Temple's bound with a proved gap for a Möbius ladder with 8 rungs in the Hubbard model

The 16 sites have one orbital each, and the 24 bonds are 1–2–…–16, 1–9, 1–16, 2–10, 3–11, 4–12, 5–13, 6–14, 7–15 and 8–16. The Hamiltonian is H = −t Σ hᵢⱼ + U Σ nᵢ↑nᵢ↓, where hᵢⱼ = Σσ (c†ᵢσ cⱼσ + h.c.) hops along a bond. Here t = −1 and U = 6, so energies are in units of |t|.

With four electrons and total spin 0, this finite lattice model has 5,440 multiplets, with energies E₀ ≤ E₁ ≤ …. We bound E₀ from both sides, using only products of the Hamiltonian with vectors.

Bounds are rounded outwards: lower ones (including Temple's ρ) down, and upper ones (the mean energies) up. Differences and percentages come from the printed numbers.

Temple's inequality says that a state with mean energy m and variance σ² gives E₀ ≥ m − σ²/(ρ − m), provided that m < ρ ≤ E₁. It follows from ⟨(H − E₀)(H − ρ)⟩ ≥ 0. A Ritz value for E₁ is an upper bound, so it can't serve as ρ. But the repulsion is positive, so no level Eⱼ falls as U grows, and at U = 0 all are known. The one-electron levels are −2.8478 (twice), −1.7654 (twice), −1, −0.4142 (twice), −0.2346 (twice), 0.8478 (twice), 1 (twice), 2.4142 (twice) and 3. Listing their occupations from the lowest up, the free singlets begin:

level | occupations | energy
E₀ | 22 | −11.3912
E₁–E₄ | 121, 211, 1201, … | −10.3088
E₅–E₆ | 12001, 21001 | −9.5434

So ρ = −10.309 is valid at U = 6. The trial states are Lanczos vectors grown from the free ground singlet, which has Σ⟨nᵢ↑nᵢ↓⟩ = 16×0.01562 = 0.24992, and so m ≈ −11.3912 + 6×0.24992. The tridiagonal matrix begins with −9.89, 0.95, 3.98, 5.83, 1.47 on its diagonal and 2.76, 3.68, 8.92, 5.01 beside it. Lehmann's bound is Temple's for the vector of the same Krylov space that makes it highest. Widths are shares of the 0.757 that m gains in all.

Lanczos steps | m ≥ E₀ | σ² | ρ − m | Temple | width | Lehmann | width
0 | −9.891 | 7.59 | −0.418 | no bound | – | no bound | –
1 | −10.551 | 0.737 | 0.242 | −13.6 | 403% | −13.39 | 375%
2 | −10.6059 | 0.3186 | 0.2969 | −11.68 | 142% | −11.35 | 98%
3 | −10.635 | 0.0703 | 0.326 | −10.86 | 30% | −10.80 | 22%
4 | −10.643 | 0.0355 | 0.334 | −10.75 | 14% | −10.706 | 8.3%
6 | −10.647347 | 0.003064 | 0.338347 | −10.6565 | 1.2% | −10.6531 | 0.76%
8 | −10.647712 | 0.000176 | 0.338712 | −10.64824 | 0.070% | −10.64809 | 0.050%
10 | −10.647731 | 0.0000092 | 0.338731 | −10.647759 | 0.0037% | −10.647753 | 0.0029%

Taking E₀ ≈ −10.647731, after three steps the upper bound is off by 0.013 and Temple's by 0.21. The inequality allows the admixed states to sit at ρ, 0.339 above E₀, while their typical excitation energy σ²/(m − E₀) is 0.0703/0.013 ≈ 5.4. The numerical E₁ ≈ −9.519 in place of ρ would narrow Temple's last bracket by a factor of 3.33. Temple's last bound is −10.647759, and Lehmann's best gives −10.647753 ≤ E₀ ≤ −10.647731. This singlet is nondegenerate, with the next at least 0.338731 higher.